Gap of a frustration-free condensate with 3 modes

N bosons with annihilators a, b, c have the Hamiltonian H/N, where H = 2B₁†B₁ + 3B₂†B₂ + B₃†B₃ + 3B₄†B₄ + 3B₅†B₅ and
B₁ = a² − ac
B₂ = a² − b²
B₃ = ab − b²
B₄ = ac − bc
B₅ = b² − c²
Bound the least nonzero level Δ as N → ∞.

All bounds are rounded outwards (lower ones down, upper ones up). The percentage width comes from the printed bounds.

H is a sum of positive terms hᵢⱼ, one for each pair of particles. On monomials in the creation operators it acts by differentiation, and is an integer matrix. Two particles: H = [[10,0,−2,−6,0,0], [0,1,0,−2,0,0], [−4,0,5,0,−3,0], [−6,−1,0,14,0,−6], [0,0,−3,0,3,0], [0,0,0,−6,0,6]] on a²,ab,ac,b²,bc,c². So a pair term has norm at most 20.307.

Upper bounds. A condensate φ on which every B vanishes has zero energy. Move one boson to an eigenvector of the weighted sum of ∇B∇Bᵀ/|φ|². That state is an eigenstate of H/N up to an error of order 1/√N, so each nonzero eigenvalue x is at least Δ. For example, by amplitudes a:b:c,
1:1:1 has [[18,−16,−2], [−16,28,−12], [−2,−12,14]]/3, x(3x² − 60x + 248) = 0, so Δ ≤ (30 − 2√39)/3 ≤ 5.8367.

Lower bounds. H² sums products of pair terms that coincide (≥ 0), share one particle (T) or are disjoint (R ≥ 0). If T + tR ≥ κH for n particles and some fixed t, averaging over the n-subsets of N particles gives T + tR(n − 3)/(N − 3) ≥ κH(N − 2)/(n − 2). For large N the left side is at most H², so Δ ≥ κ/(n − 2). For n = 3, κ is the least generalized eigenvalue away from the zero mode. On the class of connected states on which H acts:
a³,a²b,a²c,ab²,abc,ac²,b³,b²c,bc²,c³: H = [[30,0,−4,−6,0,0,0,0,0,0], [0,12,0,−2,−2,0,−18,0,0,0], [−12,0,20,0,−3,−4,0,−6,0,0], [−18,−2,0,16,0,−6,−6,0,0,0], [0,−4,−6,0,9,0,0,−8,0,0], [0,0,−4,−6,0,16,0,0,−6,0], [0,−6,0,−2,0,0,42,0,−6,0], [0,0,−6,0,−4,0,0,20,0,−18], [0,0,0,0,0,−6,−18,0,12,0], [0,0,0,0,0,0,0,−6,0,18]], T = [[624,0,−140,−132,6,16,36,24,0,0], [0,114,12,−2,−12,0,−528,4,72,0], [−420,12,290,72,−45,−84,0,−72,12,0], [−396,−2,72,140,4,−72,−222,0,60,0], [36,−24,−90,8,76,24,0,−118,0,108], [48,0,−84,−72,12,188,144,0,−120,0], [36,−176,0,−74,0,48,1182,0,−204,0], [72,4,−72,0,−59,0,0,270,0,−324], [0,72,12,60,0,−120,−612,0,180,0], [0,0,0,0,18,0,0,−108,0,216]], κ = −0.006504
That proves nothing.

Lower bounds on Δ as n grows. Knabe's version uses only the n-particle gap ε and the pair term's norm, and the other columns are κ/(n − 2):
n | largest matrix | gap ε of H ≥ | Knabe (ε − 20.307)/(n − 2) | t = 0 | t = 1 | t = 100 | seconds
3 | 10 | 3.593 | none | fails (≈ −0.0065) | fails (≈ −0.0065) | fails (≈ −0.0065) | 0.01
4 | 15 | 7.302 | none | 1.37 | 2.51 | 5.785 | 0.03
5 | 21 | 12.22 | none | 1.95 | 3.38 | 5.814 | 0.03
7 | 36 | 25.74 | 1.0866 | 2.18 | 4.76 | 5.825 | 0.03
10 | 66 | 51.69 | 3.92 | 2.30 | 5.49 | 5.8304 | 0.04
15 | 136 | 80.93 | 4.66 | 2.36 | 5.62 | 5.8330 | 0.09
25 | 351 | 139.3 | 5.17 | 2.40 | 5.72 | 5.8346 | 0.7

So 5.8346 ≤ Δ ≤ 5.8367, a width of 0.036% of the upper bound. A worst state (uncertified) at n = 25, t = 100 has mean composition 34:32:34%, against 33:33:33% (100% in all before rounding) for the best condensate above.